# Bounds from the two-particle reduced Hamiltonian: 5 electrons in 5 orbitals of the vinoxy radical with the three bonds at C1 in one plane

The vinoxy radical (C₂H₃O, SMILES [CH2]C=O, with its heavy atoms numbered from the left), with the three bonds at C1 in one plane. Bond lengths in Å: C1–C2 1.41; C1–H4 1.08. We keep 5 electrons in 5 delocalized ROHF/cc-pVDZ orbitals of the doublet, named by their main parts, and freeze the other 18. Filled in the mean field: 1 = σ(C1–C2) + σ(C1–H4), 2 = σ(C1–C2) − σ(C1–H4). Half filled: 3 = p(C1) − p(O). Empty: 4 = σ*(C1–H4), 5 = σ*(C1–C2).

H = Σ h_pq E_pq + ½ Σ (pq|rs) (E_pq E_rs − δ_qr E_ps), where E_pq = a†_p↑ a_q↑ + a†_p↓ a_q↓. It is defined by these rounded integrals, in units of 10 millihartree, with h_pq = h_qp and (pq|rs) = (qp|rs) = (rs|pq). Any others are zero.
h11 = −295, h22 = −258, h33 = −215, h44 = −175, h55 = −169, h12 = −2, h14 = −21, h15 = −16, h24 = 20, h25 = −11, h45 = −1
(11|11) = 66, (11|22) = 52, (11|33) = 48, (11|44) = 49, (11|55) = 60, (22|22) = 59, (22|33) = 44, (22|44) = 57, (22|55) = 48, (33|33) = 48, (33|44) = 43, (33|55) = 46, (44|44) = 62, (44|55) = 44, (55|55) = 62
(12|12) = 12, (13|13) = 6, (14|14) = 6, (15|15) = 10, (23|23) = 2, (24|24) = 11, (25|25) = 7, (34|34) = 3, (35|35) = 2, (45|45) = 4
(11|12) = 7, (11|14) = 6, (11|15) = 2, (11|24) = −7, (11|45) = 4, (22|12) = −6, (22|14) = 3, (22|15) = 4, (22|24) = −1, (22|25) = 3, (22|45) = −3, (33|12) = 1, (33|14) = 6, (33|15) = 5, (33|24) = −7, (33|25) = 5, (44|12) = −9, (44|14) = 4, (44|15) = 6, (44|24) = 3, (44|25) = 3, (44|45) = −4, (55|12) = 9, (55|14) = 3, (55|24) = −9, (55|25) = 1, (55|45) = 4
(12|14) = −1, (12|15) = −3, (12|24) = −5, (12|25) = −2, (12|45) = 4, (13|34) = 3, (13|35) = 2, (14|15) = 4, (14|24) = −5, (14|25) = 3, (14|45) = 1, (15|25) = 6, (15|45) = −2, (23|34) = −1, (24|25) = −3, (24|45) = −2, (25|45) = −3, (34|35) = 1

Proved bounds are rounded outwards, and the gaps between them come from the printed numbers. Means, estimates and other approximate numbers below are rounded one at a time, so a list of them can miss its exact total in the last digit, and one that shows as zero may just be small. The bounds and gains that are used to compare choices come from unrounded coefficients, so a proof with rounded ones can differ from them. Choices that are combined are tuned again together, so their gains do not simply add.

The aim is to bound the lowest energy E of 5 electrons from below, with a proof that diagonalizes only a two-particle matrix.

## A trial state

H is small enough to diagonalize numerically, so we use the ground state and its energy to choose a short trial state, allowing up to nine configurations and 36 determinants in all. For an upper bound, mix these configurations, where |↑↓↑02⟩ means a†_1↑ a†_2↓ a†_3↑ a†_5↑ a†_5↓ acting on the vacuum, and so on:
φ1 = |22↑00⟩
φ2 = |20↑20⟩
φ3 = |02↑02⟩
φ4 = |↑↓↑02⟩ − |↓↑↑02⟩
φ5 = |↑↓↑20⟩ − |↓↑↑20⟩
φ6 = |20↑02⟩
φ7 = |↑↑↑↓↓⟩ − |↑↓↑↓↑⟩ − |↓↑↑↑↓⟩ + |↓↓↑↑↑⟩
φ8 = |02↑20⟩
φ9 = |02↑↑↓⟩ − |02↑↓↑⟩
The determinant |22↑00⟩ has the energy −2·295 − 2·258 − 215 + 66 + 59 + 4·52 + 2·48 + 2·44 − 2·12 − 6 − 2 = −836. By the Slater–Condon rules, the lower triangle of ⟨φi|H + 836|φj⟩ is
φ1: 0
φ2: 11, 166
φ3: 10, 0, 242
φ4: −12, 0, 10, 466
φ5: 10, −14, 0, 8, 420
φ6: 7, 4, 12, 36, 0, 221
φ7: −12, 8, 8, 27, −31, −4, 812
φ8: 6, 12, 4, 0, −40, 0, −4, 251
φ9: 8, 0, −1, 10, 16, 0, −48, −17, 465
Take ψ = 100 φ1 − 7 φ2 − 4 φ3 + 3 φ4 − 3 φ5 − 3 φ6 + φ7 − 3 φ8 − 2 φ9. Then ⟨ψ|H + 836|ψ⟩ = −24120 and ⟨ψ|ψ⟩ = 10131, so E ≤ −836 − 24120/10131 ≤ −838.38.

## Putting every pair in the lowest pair state

Each of N particles belongs to N − 1 pairs, so H is the sum over all pairs of M/(N − 1), where M = h(1) + h(2) + (N − 1) v(1, 2) is Coleman's reduced Hamiltonian for two particles, and v is the repulsion. If M's lowest eigenvalue is m, then M − m is a sum of projectors on pair states, each of which contributes the square of an operator that removes a pair. There are N(N − 1)/2 pairs, so E ≥ N m/2.

Write s12 for the singlet pair state of orbitals 1 and 2, t12 for their triplets, and so on. The diagonal of M is 2 h_pp + (N − 1)(pp|pp) for s_pp, and h_pp + h_qq + (N − 1)((pp|qq) ± (pq|pq)) for s_pq and t_pq. All eigenvalues below include the off-diagonal elements too, and were bounded in exact arithmetic.

With N = 5 electrons, the diagonal is
s11 −326, s12 −297, s13 −294, s14 −250, s15 −184, s22 −280, s23 −289, s24 −161, s25 −207, s33 −238, s34 −206, s35 −192, s44 −102, s45 −152, s55 −90
t12 −393, t13 −342, t14 −298, t15 −264, t23 −305, t24 −249, t25 −263, t34 −230, t35 −208, t45 −184
Its lowest singlet and triplet eigenvalues are at least −392.39 and −395.12, so E ≥ −2.5·395.12 = −987.8.

The same can be done with the 5 holes. The completely filled state has the energy −89. Holes repel each other as electrons do, and their one-particle matrix is minus the Fock matrix of that state, h′_pq = −h_pq − Σ_r (2 (pq|rr) − (pr|rq)):
h′11 = −155, h′22 = −171, h′33 = −182, h′44 = −249, h′55 = −266, h′14 = −17, h′15 = −15, h′24 = 19, h′25 = −14, h′45 = 1

With N = 5 holes, the diagonal is
s11 −46, s12 −70, s13 −121, s14 −184, s15 −141, s22 −106, s23 −169, s24 −148, s25 −217, s33 −172, s34 −247, s35 −256, s44 −250, s45 −323, s55 −284
t12 −166, t13 −169, t14 −232, t15 −221, t23 −185, t24 −236, t25 −273, t34 −271, t35 −272, t45 −355
Its lowest singlet and triplet eigenvalues are at least −350.08 and −356.5, so E ≥ −89 − 2.5·356.5 = −980.25.

Holes do better, so go on with holes. The bound is still about 141.9 below the upper bound.

## Limits on how the pairs can be distributed

From now on let s12 and t12 also stand for the mean numbers of hole pairs in those states, and n1 for the mean number of holes in orbital 1. Counting pairs gives 4 n1 = 2 s11 + Σ_q (s1q + t1q), over q ≠ 1. The bound lets all 10 pairs sit in one state, which fermions can't do. None of these quantities can be negative:
- 4 − Σ s, summed over all singlet states, which is half the excess of the total spin squared over its least value.
- 1 − n_p + s_pp, 2 − n_p − n_q + 2 s_pq and 6 − 3 n_p − 3 n_q + 2 t_pq, from squaring the operators that add a pair of holes (the D condition).
- n_p − 2 s_pp, n_p + s_pq − t_pq and 3 n_p − 3 s_pq − t_pq, from squaring the operators that flip a spin in p, or move a particle from p to q without or with a spin matrix (the G condition).
Subtracting any positive multiples of them from H only lowers it, and changes only the diagonal of M and a constant. Subtracting x s_pq or x t_pq lowers that element by 4x, and subtracting x n_p lowers each element by x for each of its particles in p.

Optimizing all 71 quantities together shows that they could raise the bound to about −888.59 (computed, not proved), and we look for a short proof that comes close to that. We add a few quantities at a time, and stop when the rest would close little of the gap to the upper bound.

## Round 1

The bound so far would be reached by about these numbers of pairs, after sharing out any under 0.1 among the rest:
t45 = 10
They imply n ≈ (0.00, 0.00, 0.00, 2.50, 2.50), against (0.01, 0.02, 1.00, 1.98, 1.99) in ψ. That puts more than two holes in orbitals 4 and 5. By itself a quantity can help only if it is negative for these numbers, and it can be used most heavily if it is nearly zero in ψ. Each table has a selection of the quantities not yet subtracted. Of those that are clearly negative, it has up to seven that are most negative compared with their effect on M, and any with Σ s. Of those that are clearly positive, it has the one that is smallest in ψ. The last column is what each quantity would add alone, with the best multiples (computed, not proved).

| quantity | for these numbers | in ψ | gain |
| --- | --- | --- | --- |
| 4 − Σ s | 4.00 | 0.00 | 0.0 |
| 1 − n4 + s44 | −1.50 | 0.01 | 16.6 |
| 1 − n5 + s55 | −1.50 | 0.00 | 11.8 |
| 2 − n4 − n5 + 2 s45 | −3.00 | 0.00 | 3.2 |
| n4 + s45 − t45 | −7.50 | 0.01 | 7.1 |
| 3 n4 − 3 s45 − t45 | −2.50 | 0.03 | 24.5 |
| n5 + s45 − t45 | −7.50 | 0.02 | 6.9 |
| 3 n5 − 3 s45 − t45 | −2.50 | 0.05 | 16.4 |

Optimizing these together, and leaving out those that add little, leads us to subtract
12.2(4 − Σ s) + 25.8(2 − n4 − n5 + 2 s45) + 13.2(3 n4 − 3 s45 − t45) + 8.7(3 n5 − 3 s45 − t45)

This leaves the constant 100.4 to pay, and the diagonal of M becomes
s11 2.8, s12 −21.2, s13 −72.2, s14 −149, s15 −92.5, s22 −57.2, s23 −120.2, s24 −113, s25 −168.5, s33 −123.2, s34 −212, s35 −207.5, s44 −228.8, s45 −231.9, s55 −235.8
t12 −166, t13 −169, t14 −245.8, t15 −221.3, t23 −185, t24 −249.8, t25 −273.3, t34 −284.8, t35 −272.3, t45 −281.5
Its lowest singlet and triplet eigenvalues are at least −285.9 and −285.91, so E ≥ −89 − 2.5·285.91 − 100.4 = −904.175.

## Round 2

The bound so far would be reached by about these numbers of pairs, after sharing out any under 0.1 among the rest:
s14 = 0.12, s24 = 0.16, s44 = 1.32, s45 = 1.11, s55 = 1.34, t25 = 1.47, t34 = 1.38, t45 = 3.1
They imply n ≈ (0.03, 0.41, 0.35, 2.13, 2.09).

| quantity | for these numbers | in ψ | gain |
| --- | --- | --- | --- |
| 1 − n3 + s33 | 0.66 | 0.00 | 0.0 |
| n4 − 2 s44 | −0.51 | 0.00 | 0.3 |
| n5 − 2 s55 | −0.59 | 0.00 | 0.3 |
| 6 − 3 n2 − 3 n4 + 2 t24 | −1.61 | 0.01 | 2.5 |
| 2 − n2 − n5 + 2 s25 | −0.50 | 0.01 | 1.5 |
| n2 + s25 − t25 | −1.06 | 0.00 | 1.7 |
| n3 + s34 − t34 | −1.04 | 0.01 | 1.6 |
| 6 − 3 n3 − 3 n5 + 2 t35 | −1.31 | 0.01 | 1.5 |

Optimizing these together with the ones subtracted earlier, and leaving out those that add little, leads us to subtract, in all,
7.7(n4 − 2 s44) + 10.6(n5 − 2 s55) + 3.7(6 − 3 n2 − 3 n4 + 2 t24) + 23.8(2 − n4 − n5 + 2 s45) + 15.2(3 n4 − 3 s45 − t45) + 10.9(3 n5 − 3 s45 − t45)

This leaves the constant 69.8 to pay, and the diagonal of M becomes
s11 −46, s12 −58.9, s13 −121, s14 −202.4, s15 −160.5, s22 −83.8, s23 −157.9, s24 −155.3, s25 −225.4, s33 −172, s34 −265.4, s35 −275.5, s44 −225.2, s45 −238.1, s55 −238.2
t12 −154.9, t13 −169, t14 −250.4, t15 −240.5, t23 −173.9, t24 −272.9, t25 −281.4, t34 −289.4, t35 −291.5, t45 −288.5
Its lowest singlet and triplet eigenvalues are at least −293.95 and −293.94, so E ≥ −89 − 2.5·293.95 − 69.8 = −893.675.

## Where the slack is

As we saw, all the quantities together give about −888.59. They only change the diagonal of M. The full D, Q and G conditions, whose squares also mix different orbitals, would give about −839.24 with the same limit on the spin (both computed, not proved).

The lower bound is at most 55.30 below the upper bound. Evaluating each nonnegative part in ψ shows where that slack lies.

| part | slack |
| --- | --- |
| 7.7(n4 − 2 s44) | 0.01 |
| 10.6(n5 − 2 s55) | 0.01 |
| 3.7(6 − 3 n2 − 3 n4 + 2 t24) | 0.05 |
| 23.8(2 − n4 − n5 + 2 s45) | 0.04 |
| 15.2(3 n4 − 3 s45 − t45) | 0.40 |
| 10.9(3 n5 − 3 s45 − t45) | 0.50 |
| the pairs above the lowest eigenvalue of M | 54.29 |

## Result

So, rounding outwards, −893.68 ≤ E ≤ −838.38 is proved for this Hamiltonian. The window is 55.30 wide (about 553 millihartree). Diagonalizing in floating point gives E ≈ −838.76, which isn't part of the proof.